Raising a lower bound with T1 and T2 operators, a few at a time: 4 electrons in 4 orbitals of GeN⁺ at 2.00 Å

GeN⁺, with its nuclei 2.00 Å apart along z. We keep 4 electrons in 4 localized ROHF/def2-SVP orbitals of the triplet, and freeze the other 34. Filled in the mean field: 1 = πx(Ge–N). Half filled: 2 = σ(Ge–N), 3 = py(N). Empty: 4 = πx*(Ge–N).

Let a_p and b_p remove an up and a down electron from orbital p, and E_pq = a_p†a_q + b_p†b_q. Then H = Σ h_pq E_pq + ½ Σ (pq|rs) (E_pq E_rs − δ_qr E_ps) is defined by these rounded integrals, with h_pq = h_qp and (pq|rs) = (qp|rs) = (rs|pq). Any others are set to zero. That can drop small repulsion integrals, apart from their mean field, which we add to h. With that and the rounding, this H is only a model of the active space. Energies are in millihartree.
h11 = −2172, h22 = −2283, h33 = −2314, h44 = −1379, h14 = 377
(11|11) = 535, (11|22) = 504, (11|33) = 531, (11|44) = 319, (22|22) = 598, (22|33) = 555, (22|44) = 307, (33|33) = 650, (33|44) = 303, (44|44) = 342
(12|12) = 29, (13|13) = 27, (14|14) = 84, (23|23) = 36, (24|24) = 12, (34|34) = 7
(11|14) = −128, (22|14) = −123, (33|14) = −138, (44|14) = 7
(12|24) = −13, (13|34) = −12

E₀ is the lowest energy of this finite-basis H for 4 electrons with total spin 1. ⟨H⟩ is linear in the moments γ_pq = ⟨E_pq⟩ and Γ(pq|rs) = ⟨E_pq E_rs⟩ − δ_qr γ_ps, the spin-free one- and two-electron reduced density matrices (RDMs). As H is real, we can take the state to be real, with γ_pq = γ_qp and Γ(pq|rs) = Γ(rs|pq) = Γ(qp|sr). Minimizing ⟨H⟩ over all values of the moments that meet a chosen set of necessary conditions is a semidefinite program, and gives a lower bound (the variational 2-RDM method, or bootstrap).

Our operators are the excitations E_pq, the triplet excitations M_pq = √6 b_p†a_q, the singlet pairs S_pq = b_q a_p + b_p a_q, the triplet pairs T_pq = √6 a_q a_p, the hole pairs S† and T†, and c_p = √2 a_p and c†. The square roots only clear fractions. Averaging a state over all directions of its spin leaves γ and Γ unchanged, so we always do so, for trial states too. Then γ and Γ determine the averages of our operators' products, through ⟨a_p†a_q⟩ = γ_pq/2, ⟨a_p†b_r†b_s a_q⟩ = [2Γ(pq|rs) + Γ(ps|rq)]/6 and ⟨a_p†a_r†a_s a_q⟩ = [Γ(pq|rs) − Γ(ps|rq)]/6, and the same with a and b exchanged.

The N-representability conditions that we impose are:
- Sum rules, two for the number of electrons and one for the total spin: Σ γ_pp = 4, Σ_r Γ(pq|rr) = 3γ_pq and Σ Γ(pq|qp) = −4.
- The square O†O has ⟨O†O⟩ ≥ 0 for every real combination O of the operators in a chosen basis, so that their moment matrix ⟨A†B⟩ is positive semidefinite. It has a block for each type of operator, and the constant 1 counts as type E. Complete blocks give the P (S, T), Q (S†, T†) and G (E, M) conditions.

For a cubic operator O, the three-body terms cancel in the anticommutator {O†, O} = O†O + OO†, which we take as its square. So ⟨{O†, O}⟩ ≥ 0 is one more condition on the same moments (Erdahl). Cubic operators in the basis get blocks of their own, with entries ⟨{A†, B}⟩. The blocks Ec and Ma hold the products E_pq c_r (spin 1/2) and M_pq a_r (spin 3/2), and if complete they give the T2 condition. Sc and Ta hold S_pq c_r (spin 1/2) and T_pq a_r (spin 3/2), and give T1. Not all are independent, as S_pq c_r + S_qr c_p + S_rp c_q = 0. As in the T2′ condition, block Ec can also take linear operators L′ and L″, through ⟨(O + L′)†(O + L′) + (O + L″)(O + L″)†⟩ ≥ 0. We still write this as ⟨{O†, O}⟩, counting L′ and L″ among O's terms and marking them, as in c1′ and c1″.

This H is small enough to diagonalize, so we do that first. To make a trial state, we take the main kets of the exact lowest state, and optimize and round their amplitudes. This trial state, which we don't normalize, gives an upper bound. In its kets, pq creates the singlet pair a_p†b_q† + a_q†b_p†, pp creates a_p†b_p†, and a lone p creates a_p†.
ψ = 100|22 1 3⟩ + 8|22 3 4⟩ + 5|11 3 4⟩ − 3|44 1 3⟩
Its energy is U ≈ −5899.319, and its correlation energy, counted from the determinant of its most occupied natural orbitals, is 0.78. The orbitals hold 1.00, 1.99, 1.00 and 0.01 electrons. By the gap we mean U minus the lower bound, and by a gain or loss a rise or fall of the lower bound. We also use E₀ to judge our progress and decide when to stop.

We start with every linear and quadratic operator in the basis. The bound is then −5901.902.

At each step we look for single operators or small groups that would rule out the current minimizer, and shortlist them, mainly by cheap estimates that use ψ. We try each candidate by solving again, and keep the one that raises the bound most per operator. Those that we show or work through are picked afterwards: the winner, and a sample that favours large gains and violations. Choices are made before rounding, and ties or very near ties are broken arbitrarily. Gains, losses and computed bounds follow from the rounded gaps, so a very small gain or loss shows as zero. Moments, matrix entries, weights and other diagnostics are each rounded from unrounded values, so they can disagree in the last digits, or show as zero when small. Numbers are computed in floating point unless they are called proved. Proved bounds are rounded outwards, and the windows between them come from the printed numbers, as do percentages. By the minimizer we mean the optimal moments, taken near their analytic centre if they aren't unique.

The dual solution is a certificate: it writes ⟨H⟩ as the bound plus nonnegative terms, such as weighted squares. A term's slack is its value in ψ, so the slacks add up to the gap and show where the bound, or ψ, falls short. In a tight certificate, an operator's square can therefore have a large weight only if the operator nearly annihilates ψ. A certificate's split into squares isn't unique, so squares that we quote in different places can come from different splits. If a square averages to −v at the minimizer, forcing it up to zero should raise the bound by about kv²/2, where k is its stiffness. A new operator often gains more than that, since it allows other squares too. One extra solve gives the stiffness of every square: 1/k = gᵀ(∇²Φ)⁻¹g, where g is the gradient of that average with respect to the independent moments, and Φ = −μ Σ log det is the interior-point solver's barrier, summed over the blocks and scalar inequalities, at the central path's point with μ = gap/200.

Step 1. The gap is 2.583. We try 21 candidates, and show 8.
Terms with most slack, taking at most one from each block: the square of S11† + 0.2 S33† + 0.12 S44† − 0.11 S14† + … with weight 20 has 1.1; the square of M14 − 0.66 M44 + 0.13 M22 − 0.1 M41 + … with weight 18 has 0.38.
(a) The minimizer has Γ(22|22) = 1.02 (1.99 in ψ). For A = S22c4,
⟨{A†, A}⟩ = 8 − 8γ22 − 4γ44 + 4Γ(22|22) + 4Γ(22|44) = −0.15
So O = A has ⟨{O†, O}⟩ = −0.15, against 0.035 in ψ.
Adding S22c4 would give the enlarged matrix the lowest eigenvalue −0.15, whose eigenvector's square has stiffness 71, which suggests a gain of 0.80. It gains 0.803.
(b) The minimizer has Γ(44|44) = 0.07 (0.00 in ψ) and Γ(34|43) = 0.05 (−0.01 in ψ; coefficient 7 in ⟨H⟩). For A = M43a4,
⟨{A†, A}⟩ = 3γ44 − Γ(33|44) − 2Γ(34|43) − 3Γ(44|44) = −0.13
So O = A has ⟨{O†, O}⟩ = −0.13, against 0.035 in ψ.
Adding M43a4 would give eigenvalue −0.13 and stiffness 120, so we expect 1.0. It gains 0.693.
(c) The minimizer has Γ(33|44) = 0.12 (0.01 in ψ). For A = E32c4,
⟨{A†, A}⟩ = 2γ33 + Γ(22|44) + 2Γ(23|32) − Γ(33|44) = −0.066
So O = A has ⟨{O†, O}⟩ = −0.066, against 0.0088 in ψ.
Adding E32c4 would give eigenvalue −0.066 and stiffness 390, so we expect 0.85. It gains 0.585.
Gains from other candidates: E12c4, E21c4 and E42c4 → 0.208; E12c4, E42c4 and E44c2 → 0.460; E43c3 → 0.153; S14c2 and S24c1 → 0.676; S23c4 → 0.496.
We keep S22c4, which takes three electrons from σ(Ge–N) and πx*(Ge–N).

Step 2. The gap is 1.780. We try 22 candidates, and show 9.
Terms with most slack: the square of S14 − 0.18 S11 − 0.18 S44 − 0.06 S22 + … with weight 60 has 0.47; the square of S22c4 with weight 13 has 0.45.
(a) The minimizer has Γ(44|44) = 0.04 (0.00 in ψ) and Γ(34|43) = 0.03 (−0.01 in ψ; coefficient 7 in ⟨H⟩). For A = M43a4,
⟨{A†, A}⟩ = 3γ44 − Γ(33|44) − 2Γ(34|43) − 3Γ(44|44) = −0.057
So O = A has ⟨{O†, O}⟩ = −0.057, against 0.035 in ψ.
Adding M43a4 would give eigenvalue −0.057 and stiffness 79, so we expect 0.13. It gains 0.144.
(b) The minimizer has Γ(22|22) = 1.376 (1.99 in ψ), γ11 = 1.257 (1.00 in ψ), γ22 = 1.678, γ44 = 0.064, Γ(11|11) = 0.533, Γ(11|44) = 0.045, Γ(12|12) = 0.017 and Γ(22|44) = 0.044. For O = S11c4 − S22c4,
⟨{O†, O}⟩ = [8 − 8γ11 − 4γ44 + 4Γ(11|11) + 4Γ(11|44)] + [8 − 8γ22 − 4γ44 + 4Γ(22|22) + 4Γ(22|44)] − 8Γ(12|12) = 0.000 + 0.000 − 0.136 = −0.136, against 0.007 in ψ.
Adding S11c4 would give eigenvalue −0.069 and stiffness 160, so we expect 0.38. It gains 0.268.
Gains from other candidates: E32c4 → 0.032; S12c3 and S23c4 → 0.344; S14c2 and S24c1 → 0.334; S22c1 → 0.075; S23c4 and S24c3 → 0.268; S33c4 → 0.003; S44c1 → 0.359.
We keep S44c1, which takes three electrons from πx(Ge–N) and πx*(Ge–N). The new certificate has S44c1 in the square of S22c4 + 0.08 S44c1, with weight 15, and its cross terms with S44c1 supply −9.2 of the coefficient −26 of Γ(12|42) in ⟨H⟩.

Step 3. The gap is 1.421. We try 19 candidates.
Slack in each block or other part of the certificate, leaving out any that rounds to zero: E 0.23, M 0.08, S 0.25, S† 0.42, Sc 0.44.
As a check, we then solve for each operator not yet in block Sc, with these gains: S11c2 → 0.000; S11c3 → 0.000; S11c4 → 0.066; S12c3 → 0.000; S12c4 → 0.142; S13c2 → 0.000; S13c4 → 0.000; S14c2 → 0.000; S14c3 → 0.000; S22c1 → 0.146; S22c3 → 0.000; S23c1 → 0.000; S23c4 → 0.039; S24c1 → 0.000; S24c3 → 0.000; S33c1 → 0.000; S33c2 → 0.002; S33c4 → 0.012; S34c1 → 0.000; S34c2 → 0.000; S44c2 → 0.000; S44c3 → 0.000.
The best of these is also the best of our candidates. We keep S22c1, which takes three electrons from πx(Ge–N) and σ(Ge–N). To see why S22c4 and S22c1 go together, note that S22c4|22 3 4⟩ = −S22c1|22 1 3⟩. These kets have amplitudes 8 and 100 in ψ, so they cancel in S22c4 + 0.08 S22c1. Its square averages to 0.011 in ψ, against 0.035 for S22c4 alone. The new certificate has S22c1 in the square of S22c4 + 0.08 S44c1 + 0.05 S22c1, with weight 16.

Step 4. The gap is 1.275. We try 22 candidates, and show 11.
Terms with most slack: the square of S11† + 0.57 S33† + 0.55 S22† − 0.21 S14† + … with weight 11 has 0.28; the square of S14 − 0.23 S44 − 0.2 S11 − 0.14 S33 + … with weight 50 has 0.22.
(a) The minimizer has Γ(33|44) = 0.08 (0.01 in ψ). For A = E32c4,
⟨{A†, A}⟩ = 2γ33 + Γ(22|44) + 2Γ(23|32) − Γ(33|44) = −0.0018
So O = A has ⟨{O†, O}⟩ = −0.0018, against 0.0088 in ψ.
Adding E32c4 would give eigenvalue −0.0018 and stiffness 190, so we expect less than 0.001. It gains 0.001.
(b) The minimizer has γ11 = 1.35 (1.00 in ψ). For A = S12c4,
⟨{A†, A}⟩ = 4 − 2γ11 − 2γ22 − 2γ44 + 2Γ(11|22) + Γ(11|44) + 2Γ(12|21) + Γ(22|44) = −0.039
So O = A has ⟨{O†, O}⟩ = −0.039, against 0 in ψ.
Adding S12c4 would give eigenvalue −0.039 and stiffness 310, so we expect 0.24. It gains 0.181.
(c) The minimizer has Γ(44|44) = 0.05 (0.00 in ψ) and Γ(34|43) = 0.03 (−0.01 in ψ; coefficient 7 in ⟨H⟩). For A = M43a4,
⟨{A†, A}⟩ = 3γ44 − Γ(33|44) − 2Γ(34|43) − 3Γ(44|44) = −0.059
So O = A has ⟨{O†, O}⟩ = −0.059, against 0.035 in ψ.
Adding M43a4 would give eigenvalue −0.059 and stiffness 74, so we expect 0.13. It gains 0.129.
Gains from other candidates: E12c4, E21c4 and E42c4 → 0.021; E12c4, E42c4 and E44c2 → 0.151; E31c1 and E31c4 → 0.068; E31c1, E31c4 and E34c4 → 0.110; S11c4 → 0.115; S12c4, S24c1 and S44c2 → 0.313; S23c4 → 0.153; S33c4 → 0.062.
We keep S12c4, which takes three electrons from πx(Ge–N), σ(Ge–N) and πx*(Ge–N). Since S12c4 takes an electron from the nearly empty πx*(Ge–N), and its adjoint puts an electron into the nearly full σ(Ge–N), both nearly annihilate ψ, and its square averages to about 0 there.

Step 5. The gap is 1.094. We try 17 candidates, and show 9.
(a) The minimizer has Γ(22|33) = 1.64 (1.99 in ψ). For A = S23c4,
⟨{A†, A}⟩ = 4 − 2γ22 − 2γ33 − 2γ44 + 2Γ(22|33) + Γ(22|44) + 2Γ(23|32) + Γ(33|44) = −0.021
So O = A has ⟨{O†, O}⟩ = −0.021, against 0.0088 in ψ.
Adding S23c4 would give eigenvalue −0.021 and stiffness 3300, so we expect 0.73. It gains 0.416.
(b) The minimizer has γ11 = 1.30 (1.00 in ψ). For A = S12c4 and B = S11c2,
⟨{A†, A}⟩ = 4 − 2γ11 − 2γ22 − 2γ44 + 2Γ(11|22) + Γ(11|44) + 2Γ(12|21) + Γ(22|44) = 0
⟨{A†, B}⟩ = 2γ14 − 2Γ(11|14) + 2Γ(12|24) = 0.101, ⟨{B†, B}⟩ = 8 − 8γ11 − 4γ22 + 4Γ(11|11) + 4Γ(11|22) = 1.22
So O = A − 0.1B has ⟨{O†, O}⟩ = −0.0080, against 0 in ψ.
Adding S11c2 would give eigenvalue −0.0083 and stiffness 5900, so we expect 0.20. It gains 0.140.
(c) The minimizer has Γ(11|33) = 1.31 (1.00 in ψ). For A = E13c3,
⟨{A†, A}⟩ = γ11 − Γ(11|33) + Γ(33|33) = −0.010
So O = A has ⟨{O†, O}⟩ = −0.010, against 0 in ψ.
Adding E13c3 would give eigenvalue −0.010 and stiffness 2500, so we expect 0.13. It gains 0.069.
Gains from other candidates: E33c4, E41c1 and c4″ → 0.007; M43a4 → 0.038; S11c4 → 0.134; S14c2 → 0.132; S33c4 → 0.151; S44c2 → 0.096.
We keep S23c4, which takes three electrons from σ(Ge–N), py(N) and πx*(Ge–N). Since S23c4 takes an electron from the nearly empty πx*(Ge–N), and its adjoint puts an electron into the nearly full σ(Ge–N), both nearly annihilate ψ, and its square averages to only 0.0088 there.

Step 6. The gap is 0.678. We try 19 candidates, and show 7.
Slack by part: E 0.08, M 0.02, S 0.22, S† 0.12, Sc 0.24.
(a) The minimizer has Γ(44|44) = 0.032 (0.002 in ψ) and Γ(22|44) = 0.05 (0.01 in ψ). For A = M42a4, B = M21a4 and C = M41a2,
⟨{A†, A}⟩ = 3γ44 − Γ(22|44) − 2Γ(24|42) − 3Γ(44|44) = 0.0087
⟨{A†, B}⟩ = −3Γ(12|42) = −0.144, ⟨{B†, B}⟩ = 3γ22 − 2Γ(11|22) + Γ(11|44) − Γ(12|21) − Γ(14|41) − 2Γ(22|44) − Γ(24|42) = 2.20
⟨{A†, C}⟩ = Γ(12|24) − Γ(14|22) + 3Γ(14|44) = 0.110, ⟨{B†, C}⟩ = −3Γ(24|24) = 0.16, ⟨{C†, C}⟩ = 3γ44 + Γ(11|22) − 2Γ(11|44) − Γ(12|21) − Γ(14|41) − 2Γ(22|44) − Γ(24|42) = 2.93
So O = A + 0.07B − 0.04C has ⟨{O†, O}⟩ = −0.0057, against 0.0064 in ψ.
Adding M21a4, M41a2 and M42a4 would give eigenvalue −0.0056 and stiffness 110, so we expect 0.002. They gain 0.002, though none of them helps alone.
(b) The minimizer has γ11 = 1.23 (1.00 in ψ). For A = S12c4 and B = S14c2,
⟨{A†, A}⟩ = 4 − 2γ11 − 2γ22 − 2γ44 + 2Γ(11|22) + Γ(11|44) + 2Γ(12|21) + Γ(22|44) = 0
⟨{A†, B}⟩ = −2 + γ11 + γ22 + γ44 − Γ(11|22) − Γ(11|44) − Γ(12|21) − Γ(14|41) + Γ(24|42) = 0.020, ⟨{B†, B}⟩ = 4 − 2γ11 − 2γ22 − 2γ44 + Γ(11|22) + 2Γ(11|44) + 2Γ(14|41) + Γ(22|44) = 0.030
So O = A − 0.5B has ⟨{O†, O}⟩ = −0.013, against 0 in ψ.
Adding S14c2 would give eigenvalue −0.010 and stiffness 2300, so we expect 0.12. It gains 0.101.
Gains from other candidates: M12a4, M21a4 and M42a4 → 0.000; S11c2 → 0.097; S11c4 → 0.068; S23c1 → 0.058; S24c1 → 0.101.
We keep S14c2, which takes three electrons from πx(Ge–N), σ(Ge–N) and πx*(Ge–N).

Step 7. The gap is 0.577. We try 18 candidates, and show 6.
Terms with most slack: the square of S23c4 with weight 24 has 0.21; the square of S14 − 0.16 S11 − 0.13 S44 − 0.08 S33 + … with weight 49 has 0.14.
The minimizer has Γ(11|33) = 1.19 (1.00 in ψ). For A = E13c3,
⟨{A†, A}⟩ = γ11 − Γ(11|33) + Γ(33|33) = −0.0069
So O = A has ⟨{O†, O}⟩ = −0.0069, against 0 in ψ.
Adding E13c3 would give eigenvalue −0.0069 and stiffness 2700, so we expect 0.064. It gains 0.040.
Other candidates:
add | lowest eigenvector of the enlarged matrix | eigenvalue −v | eigenvector's square in ψ | k | kv²/2 | gain
S11c4 | 0.9 S11c4 − 0.4 S22c4 + 0.04 S44c1 + 0.03 S22c1 | −0.034 | 0.0024 | 84 | 0.049 | 0.058
S12c3 | S23c4 − 0.07 S12c3 | −0.0049 | 0.0028 | 5100 | 0.061 | 0.076
S23c1 | S23c4 + 0.07 S23c1 | −0.0036 | 0.0028 | 15000 | 0.10 | 0.069
S33c4 | S33c4 + … | −0.039 | <0.0001 | 61 | 0.046 | 0.037
S34c2 | S23c4 + 0.04 S34c2 | −0.00049 | 0.0088 | 21000 | 0.003 | 0.006
We keep S12c3, which takes three electrons from πx(Ge–N), σ(Ge–N) and py(N). Note that S23c4|22 3 4⟩ = S12c3|22 1 3⟩. These kets have amplitudes 8 and 100 in ψ, so they cancel in S23c4 − 0.08 S12c3. Its square averages to 0.0027 in ψ, against 0.0088 for S23c4 alone. The new certificate has S12c3 in the square of S23c4 − 0.04 S12c3, with weight 24.

Step 8. The gap is 0.501. We try 19 candidates, and show 7.
Slack by part: E 0.06, M 0.02, S 0.19, S† 0.11, Sc 0.12.
(a) The minimizer has γ11 = 1.23 (1.00 in ψ). For A = S12c4 and B = S11c2,
⟨{A†, A}⟩ = 4 − 2γ11 − 2γ22 − 2γ44 + 2Γ(11|22) + Γ(11|44) + 2Γ(12|21) + Γ(22|44) = 0.0044
⟨{A†, B}⟩ = 2γ14 − 2Γ(11|14) + 2Γ(12|24) = 0.0733, ⟨{B†, B}⟩ = 8 − 8γ11 − 4γ22 + 4Γ(11|11) + 4Γ(11|22) = 0.97
So O = A − 0.08B has ⟨{O†, O}⟩ = −0.0011, against 0 in ψ.
Adding S11c2 would give eigenvalue −0.0012 and stiffness 12000, so we expect 0.009. It gains 0.011.
(b) The minimizer has γ11 = 1.23 (1.00 in ψ) and Γ(22|22) = 1.44 (1.99 in ψ). For A = S11c4 and B = S22c4,
⟨{A†, A}⟩ = 8 − 8γ11 − 4γ44 + 4Γ(11|11) + 4Γ(11|44) = −0.020
⟨{A†, B}⟩ = 4Γ(12|12) = 0.043, ⟨{B†, B}⟩ = 8 − 8γ22 − 4γ44 + 4Γ(22|22) + 4Γ(22|44) = 0.03
So O = A − 0.6B has ⟨{O†, O}⟩ = −0.061, against 0.010 in ψ.
Adding S11c4 would give eigenvalue −0.051 and stiffness 66, so we expect 0.086. It gains 0.078.
Gains from other candidates: E13c3 → 0.047; E31c4 and E34c4 → 0.001; M12a4, M21a4 and M42a4 → 0.001; M21a4, M41a2 and M42a4 → 0.001; S33c4 → 0.037.
We keep S11c4, which takes three electrons from πx(Ge–N) and πx*(Ge–N). The new certificate has S11c4 in the square of S11c4 + 0.2 S22c4 + 0.08 S22c1 + 0.08 S44c1, with weight 3.7, and its cross terms with S11c4 supply 6.0 of the coefficient 29 of Γ(12|12) in ⟨H⟩.

Step 9. The gap is 0.423. We try 15 candidates, and show 5.
(a) The minimizer has Γ(11|33) = 1.20 (1.00 in ψ). For A = E13c3,
⟨{A†, A}⟩ = γ11 − Γ(11|33) + Γ(33|33) = −0.0036
So O = A has ⟨{O†, O}⟩ = −0.0036, against 0 in ψ.
Adding E13c3 would give eigenvalue −0.0036 and stiffness 7600, so we expect 0.049. It gains 0.027.
(b) The minimizer has γ11 = 1.19 (1.00 in ψ). For A = S14c2 and B = S11c2,
⟨{A†, A}⟩ = 4 − 2γ11 − 2γ22 − 2γ44 + Γ(11|22) + 2Γ(11|44) + 2Γ(14|41) + Γ(22|44) = 0.0206
⟨{A†, B}⟩ = −4γ14 + 4Γ(11|14) + 2Γ(14|22) = 0.1306, ⟨{B†, B}⟩ = 8 − 8γ11 − 4γ22 + 4Γ(11|11) + 4Γ(11|22) = 0.799
So O = A − 0.16B has ⟨{O†, O}⟩ = −0.00074, against 0 in ψ.
Adding S11c2 would give eigenvalue −0.00081 and stiffness 2700, so we expect 0.001. It gains 0.002.
(c) The minimizer has γ44 = 0.045 (0.011 in ψ). For A = S33c4,
⟨{A†, A}⟩ = 8 − 8γ33 − 4γ44 + 4Γ(33|33) + 4Γ(33|44) = −0.037
So O = A has ⟨{O†, O}⟩ = −0.037, against 0 in ψ.
Adding S33c4 would give eigenvalue −0.037 and stiffness 230, so we expect 0.16. It gains 0.097.
Gains from other candidates: E23c3 → 0.022; S44c2 → 0.019.
We keep S33c4, which takes three electrons from py(N) and πx*(Ge–N).

Step 10. The gap is 0.326. We try 7 candidates, and show 3.
Terms with most slack: the square of S14 − 0.22 S44 − 0.19 S11 − 0.12 S33 + … with weight 41 has 0.13; the square of S23c4 − 0.07 S12c3 with weight 23 has 0.06; the square of E24 − 0.38 E21 − 0.07 E12 + 0.05 E42 with weight 30 has 0.042.
The minimizer has γ11 = 1.07 (1.00 in ψ). For A = S14c2 and B = S11c2,
⟨{A†, A}⟩ = 4 − 2γ11 − 2γ22 − 2γ44 + Γ(11|22) + 2Γ(11|44) + 2Γ(14|41) + Γ(22|44) = 0.0045
⟨{A†, B}⟩ = −4γ14 + 4Γ(11|14) + 2Γ(14|22) = 0.058, ⟨{B†, B}⟩ = 8 − 8γ11 − 4γ22 + 4Γ(11|11) + 4Γ(11|22) = 0.32
So O = A − 0.2B has ⟨{O†, O}⟩ = −0.0059, against 0 in ψ.
Adding S11c2 would give eigenvalue −0.0059 and stiffness 3000, so we expect 0.052. It gains 0.045.
Other candidates:
add | eigenvector | −v | in ψ | k | kv²/2 | gain
S11c2, S44c2 | S14c2 + 0.2 S12c4 − 0.1 S11c2 + 0.1 S44c2 | −0.010 | 0 | 1500 | 0.075 | 0.160
S44c2 | S14c2 + 0.2 S44c2 + 0.1 S12c4 | −0.0059 | 0 | 3600 | 0.063 | 0.049
We keep S11c2 and S44c2. The new certificate has S11c2 in the square of S14c2 + 0.68 S12c4 + 0.16 S44c2 − 0.14 S11c2, with weight 20, and its cross terms with S11c2 supply −7.5 of the coefficient −26 of Γ(12|24) in ⟨H⟩.

Step 11. The gap is 0.166. We try 10 candidates, and show 4.
Slack by part: E 0.058, S 0.021, S† 0.005, Sc 0.082.
Terms with most slack: the square of S23c4 − 0.07 S12c3 with weight 25 has 0.069; the square of E34 − 0.63 E13 − 0.34 E31 + 0.05 E43 with weight 16 has 0.036.
The minimizer has Γ(22|33) = 1.977 (1.993 in ψ). For A = S23c4, B = S34c2 and C = S12c3,
⟨{A†, A}⟩ = 4 − 2γ22 − 2γ33 − 2γ44 + 2Γ(22|33) + Γ(22|44) + 2Γ(23|32) + Γ(33|44) = 0.00529
⟨{A†, B}⟩ = −2 + γ22 + γ33 + γ44 − Γ(22|33) − Γ(23|32) + Γ(24|42) − Γ(33|44) − Γ(34|43) = 0.0026, ⟨{B†, B}⟩ = 4 − 2γ22 − 2γ33 − 2γ44 + Γ(22|33) + Γ(22|44) + 2Γ(33|44) + 2Γ(34|43) = 0.015
⟨{A†, C}⟩ = γ14 − Γ(12|24) + Γ(13|34) − Γ(14|22) = 0.0724, ⟨{B†, C}⟩ = γ14 − Γ(12|24) − Γ(13|34) − Γ(14|22) − Γ(14|33) = −0.011, ⟨{C†, C}⟩ = 4 − 2γ11 − 2γ22 − 2γ33 + 2Γ(11|22) + Γ(11|33) + 2Γ(12|21) + Γ(22|33) = 0.99
So O = A − 0.2B − 0.08C has ⟨{O†, O}⟩ = −0.00075, against 0.0027 in ψ.
Adding S34c2 would give eigenvalue −0.00072 and stiffness 10000, so we expect 0.003. It gains 0.009.
Other candidates:
add | eigenvector | −v | in ψ | k | kv²/2 | gain
M21a4, M41a2, M42a4 | M42a4 − 0.07 M41a2 + 0.06 M21a4 | −0.0017 | 0.00047 | 1700 | 0.002 | 0.004
S33c2 | 0.8 S14c2 − 0.5 S12c4 − 0.4 S33c2 + 0.08 S44c2 + … | −0.0020 | 0 | 6100 | 0.012 | 0.012
S33c1 | 0.7 S11c4 − 0.5 S33c4 + 0.4 S33c1 + 0.06 S44c1 + … | −0.0027 | 0.00026 | 2100 | 0.008 | 0.012
We keep S33c2, which takes three electrons from σ(Ge–N) and py(N).

Step 12. The gap is 0.154. We try 12 candidates, and show 8.
(a) The minimizer has Γ(14|33) = −0.073 (−0.081 in ψ; coefficient −276 in ⟨H⟩) and Γ(22|33) = 1.985 (1.993 in ψ). For A = S23c4, B = S13c2 and C = S24c3,
⟨{A†, A}⟩ = 4 − 2γ22 − 2γ33 − 2γ44 + 2Γ(22|33) + Γ(22|44) + 2Γ(23|32) + Γ(33|44) = 0.0055
⟨{A†, B}⟩ = γ14 + Γ(12|24) − Γ(13|34) − Γ(14|33) = −0.0018, ⟨{B†, B}⟩ = 4 − 2γ11 − 2γ22 − 2γ33 + Γ(11|22) + 2Γ(11|33) + 2Γ(13|31) + Γ(22|33) = 0.0083
⟨{A†, C}⟩ = −2 + γ22 + γ33 + γ44 − Γ(22|33) − Γ(22|44) − Γ(23|32) − Γ(24|42) + Γ(34|43) = −0.0076, ⟨{B†, C}⟩ = γ14 − Γ(12|24) − Γ(13|34) − Γ(14|22) − Γ(14|33) = −0.0071, ⟨{C†, C}⟩ = 4 − 2γ22 − 2γ33 − 2γ44 + Γ(22|33) + 2Γ(22|44) + 2Γ(24|42) + Γ(33|44) = 0.0166
So O = A + 0.7B + 0.7C has ⟨{O†, O}⟩ = −0.0024, against 0.00079 in ψ.
Adding S13c2 and S24c3 would give eigenvalue −0.0017 and stiffness 880, so we expect 0.001. They gain 0.027, and separately they gain 0.001 and 0.013.
(b) The minimizer has Γ(14|33) = −0.073 (−0.081 in ψ; coefficient −276 in ⟨H⟩) and Γ(22|33) = 1.985 (1.993 in ψ). For A = S34c2, B = S13c2 and C = S23c4,
⟨{A†, A}⟩ = 4 − 2γ22 − 2γ33 − 2γ44 + Γ(22|33) + Γ(22|44) + 2Γ(33|44) + 2Γ(34|43) = 0.0070
⟨{A†, B}⟩ = −2γ14 + 2Γ(13|34) + Γ(14|22) + 2Γ(14|33) = 0.0089, ⟨{B†, B}⟩ = 4 − 2γ11 − 2γ22 − 2γ33 + Γ(11|22) + 2Γ(11|33) + 2Γ(13|31) + Γ(22|33) = 0.0083
⟨{A†, C}⟩ = −2 + γ22 + γ33 + γ44 − Γ(22|33) − Γ(23|32) + Γ(24|42) − Γ(33|44) − Γ(34|43) = 0.0021, ⟨{B†, C}⟩ = γ14 + Γ(12|24) − Γ(13|34) − Γ(14|33) = −0.0018, ⟨{C†, C}⟩ = 4 − 2γ22 − 2γ33 − 2γ44 + 2Γ(22|33) + Γ(22|44) + 2Γ(23|32) + Γ(33|44) = 0.006
So O = A − 0.9B − 0.5C has ⟨{O†, O}⟩ = −0.0045, against 0.0022 in ψ.
Adding S13c2 and S34c2 would give eigenvalue −0.0034 and stiffness 220, so we expect 0.001. They gain 0.027, and separately they gain 0.001 and 0.013.
Gains from other candidates: M21a4, M41a2 and M42a4 → 0.010; S13c2 → 0.001; S23c1 → 0.001; S23c1 and S34c2 → 0.027; S24c3 → 0.013; S34c2 → 0.013.
We keep S13c2 and S24c3.

With 14 operators added, the bound is −5899.446 and the gap is 0.127. We stop here, because little is left to gain in this way.

To judge what completing one block would gain, we can add up kv²/2 over the negative eigenvectors that it would have at the last minimizer:
block | lowest eigenvalue | Σ kv²/2 | gain
Ec | −0.0030 | 0.13 | 0.108
Ma | −0.0020 | 0.011 | 0.011
Sc | −0.0022 | 0.014 | 0.026
Ta | 0.0028 | 0 | 0.000
Completing every cubic block would leave a gap of 0.019.

To see which of the first 11 choices still matter, we take each out of the final basis in turn:
operators | gain when added | loss if removed now
S22c4 | 0.803 | 0.326
S44c1 | 0.359 | 0.069
S22c1 | 0.146 | 0.061
S12c4 | 0.181 | 0.285
S23c4 | 0.416 | 0.172
S14c2 | 0.101 | 0.211
S12c3 | 0.076 | 0.118
S11c4 | 0.078 | 0.235
S33c4 | 0.097 | 0.080
S11c2, S44c2 | 0.160 | 0.198
S33c2 | 0.012 | 0.024

Call an orbital full if it holds over 1.5 electrons in ψ, empty if under 0.5, and otherwise half-full. This is what the bound loses when a whole class of operators is taken out of the basis, leaving aside the constant and any linear operators:
block | takes electrons from | puts them into | operators | loss
Sc | full, half-full, half-full | – | 4 | 0.252
Sc | empty, half-full, half-full | – | 2 | 0.337
Sc | empty, full, half-full | – | 4 | 0.942
Sc | full, full, half-full | – | 1 | 0.061
Sc | empty, full, full | – | 1 | 0.326
Sc | empty, empty, half-full | – | 1 | 0.069
Sc | empty, empty, full | – | 1 | 0.121

The sum-of-squares certificate for the conditions that we chose, rounded to rational numbers and verified in exact arithmetic, proves E₀ ≥ −5899.446. These are some of its main squares:
weight | operator | slack
127 | S44 + 0.47 S14 + 0.17 S11 + … | 0.014
43 | S13† − 0.08 S34† | 0.0001
12 | S22† + 0.2 S11† − 0.14 S14† + 0.14 S33† + … | 0.002
34 | S23c4 + 0.2 S24c3 + 0.08 S13c2 − 0.06 S12c3 | 0.059
18 | S22c4 + 0.21 S33c4 + 0.12 S11c4 + 0.09 S22c1 + … | 0.004
16 | S11c4 + 0.15 S33c4 + 0.08 S44c1 + 0.06 S22c1 | 0.005
Note that S22†|11 3 4⟩ = 2 S14†|22 1 3⟩. These kets have amplitudes 5 and 100 in ψ, so they cancel in S22† − 0.1 S14†. Its square averages to 0.0046 in ψ, against 0.013 for S22† alone.

With the trial state, we have proved −5899.446 ≤ E₀ ≤ −5899.318, a window of 0.128, or 16% of ψ's correlation energy. Our earlier diagonalization gave E₀ ≈ −5899.333, so the lower bound is off by 0.113 and the upper by 0.015.